Bounds on the charge dispersion of a superconducting island with Josephson energy −12 cos φ − cos 2φ − 4 cos 6φ

A superconducting island has H = 4(n − g)² + V in units of its charging energy e²/2C, with V = −12 cos φ − cos 2φ − 4 cos 6φ. The phase φ has period 2π, and n = −i d/dφ counts Cooper pairs, with no cut-off. The offset charge is g. Bound the charge dispersion, Δ, which is the ground energy at g = ½ minus that at g = 0.

Bounds, including derived ones, are rounded outwards (lower ones down, upper ones up). The relative width of Δ's interval comes from the printed numbers.

Gauging g away makes ψ periodic at g = 0 and antiperiodic at g = ½. Let E₀ be the lowest periodic level, and E₊ and E₋ the lowest even and odd antiperiodic ones, so that Δ = min(E₊, E₋) − E₀. In z = cos φ, V = −128z⁶ + 192z⁴ − 74z² − 12z + 5. Each of these states has the sign of a known function G, so μₜ = ∫zᵗ Gψ dφ are moments of a positive measure (Handy and Bessis). Write (H − E)Gh = GR, with primes for d/dz. Then ∫GRψ = 0 for h = zᵗ is their recursion, and their Hankel minors are nonnegative.
For E₀, with G = 1 and μ₀ = 1:
  R = (4z² − 4)h″ + 4zh′ + (−128z⁶ + 192z⁴ − 74z² − 12z + 5 − E)h
  −128μₜ₊₆ + 192μₜ₊₄ − 74μₜ₊₂ − 12μₜ₊₁ + [(4t² + 5) − E]μₜ − 4t(t − 1)μₜ₋₂ = 0
  μ₆ = (5 − E − 12μ₁ − 74μ₂ + 192μ₄)/128
  μ₇ = (9μ₁ − Eμ₁ − 12μ₂ − 74μ₃ + 192μ₅)/128
  μ₈ = (−1 − 3E − 36μ₁ − 180μ₂ − 2Eμ₂ − 24μ₃ + 428μ₄)/256
  μ₄μ₆ − μ₅² = (5μ₄ − Eμ₄ − 12μ₁μ₄ − 74μ₂μ₄ + 192μ₄² − 128μ₅²)/128 ≥ 0
For E₊, with G = cos(φ/2) and μ₀ = 1:
  R = (4z² − 4)h″ + (8z − 4)h′ + (−128z⁶ + 192z⁴ − 74z² − 12z + 6 − E)h
  −128μₜ₊₆ + 192μₜ₊₄ − 74μₜ₊₂ − 12μₜ₊₁ + [2(2t² + 2t + 3) − E]μₜ − 4tμₜ₋₁ − 4t(t − 1)μₜ₋₂ = 0
  μ₆ = (6 − E − 12μ₁ − 74μ₂ + 192μ₄)/128
  μ₇ = (−4 + 14μ₁ − Eμ₁ − 12μ₂ − 74μ₃ + 192μ₅)/128
  μ₈ = (2 − 3E − 52μ₁ − 162μ₂ − 2Eμ₂ − 24μ₃ + 428μ₄)/256
  μ₄μ₆ − μ₅² = (6μ₄ − Eμ₄ − 12μ₁μ₄ − 74μ₂μ₄ + 192μ₄² − 128μ₅²)/128 ≥ 0
For E₋, with G = sin(φ/2) and μ₀ = 1:
  R = (4z² − 4)h″ + (8z + 4)h′ + (−128z⁶ + 192z⁴ − 74z² − 12z + 6 − E)h
  −128μₜ₊₆ + 192μₜ₊₄ − 74μₜ₊₂ − 12μₜ₊₁ + [2(2t² + 2t + 3) − E]μₜ + 4tμₜ₋₁ − 4t(t − 1)μₜ₋₂ = 0
  μ₆ = (6 − E − 12μ₁ − 74μ₂ + 192μ₄)/128
  μ₇ = (4 + 14μ₁ − Eμ₁ − 12μ₂ − 74μ₃ + 192μ₅)/128
  μ₈ = (2 − 3E − 20μ₁ − 162μ₂ − 2Eμ₂ − 24μ₃ + 428μ₄)/256
  μ₄μ₆ − μ₅² = (6μ₄ − Eμ₄ − 12μ₁μ₄ − 74μ₂μ₄ + 192μ₄² − 128μ₅²)/128 ≥ 0

An h with R > 0 contradicts this, and so excludes E. For G = 1 and E = −7.7,
  h = −z⁸ − 2z⁷ + 2.5z⁵ + 1.4z⁴ − 1.2z³ − 2.26z² − 2.5z − 1.35
  h′ = −8z⁷ − 14z⁶ + 12.5z⁴ + 5.6z³ − 3.6z² − 4.52z − 2.5
  h″ = −56z⁶ − 84z⁵ + 50z³ + 16.8z² − 7.2z − 4.52
  R = 128z¹⁴ + 256z¹³ − 192z¹² − 704z¹¹ − 105.2z¹⁰ + 793.6z⁹ + 313.38z⁸ − 512.8z⁷ − 170.72z⁶ + 209.75z⁵ + 29.82z⁴ − 46.32z³ − 2.162z² + 3.25z + 0.935
R is positive for −1 < z < 1, with minimum 0.036 at z ≈ 0.617. Here h < 0, so the local energy E + R/h is below E, and E₀ < −7.7.
For G = cos(φ/2) and E = −8.7,
  h = z⁶ − 1.4z⁴ + 0.9z² + 0.25z + 0.59
  h′ = 6z⁵ − 5.6z³ + 1.8z + 0.25
  h″ = 30z⁴ − 16.8z² + 1.8
  R = −128z¹² + 371.2z¹⁰ − 458z⁸ − 44z⁷ + 383.58z⁶ + 40.8z⁵ − 205.9z⁴ − 6.9z³ + 55.37z² − 8.605z + 0.473
R is positive for −1 < z < 1. As h > 0 too, the local energy E + R/h exceeds E, and E₊ > −8.7 (Barta).
The table has the best bounds found as more moments are used, each with an exactly checked h. Diagonalization guides the search for E.

moments up to | E₀ | E₊ | E₋ | Δ | seconds
z⁶ | [−17.1, 14.1] | [−16.1, 15.1] | [−16.1, 15.0] | ≤ 32.1 | 0.1
z⁸ | [−12.2, −3.5] | [−12.0, −3.6] | [−4.1, 6.4] | ≤ 8.6 | 0.1
z¹⁰ | [−11.8, −3.7] | [−11.2, −4.0] | [−2.3, 4.7] | ≤ 7.8 | 0.1
z¹² | [−8.9, −6.2] | [−8.5, −6.9] | [−0.6, 3.3] | ≤ 2 | 0.1
z¹⁶ | [−7.92, −7.80] | [−7.897, −7.809] | [1.474, 1.548] | ≤ 0.111 | 0.2
z²⁰ | [−7.8589, −7.8577] | [−7.85481, −7.85411] | [1.51174, 1.51243] | [0.00289, 0.00479] | 0.4
z²⁴ | [−7.858360, −7.858295] | [−7.854479, −7.854451] | [1.512041, 1.512126] | [0.003816, 0.003909] | 0.6
z²⁸ | [−7.85832808, −7.85832746] | [−7.85446547, −7.85446504] | [1.51208651, 1.51208687] | [0.00386199, 0.00386304] | 1

The last interval for Δ has a width of 2.7×10⁻⁴ times its midpoint. At g = ½ the ground state is even about φ = 0 in this gauge, and the first excitation energy lies in [9.36655155, 9.36655234].

The same method gives Δ as the capacitance is scaled, with V and the unit of energy kept. The factor 3 was not tried, as diagonalization gives too small a Δ there.

factor | Δ
0.5 | [0.087839, 0.087863]
1 | [0.00386199, 0.00386304]
2 | [0.000044874, 0.000044930]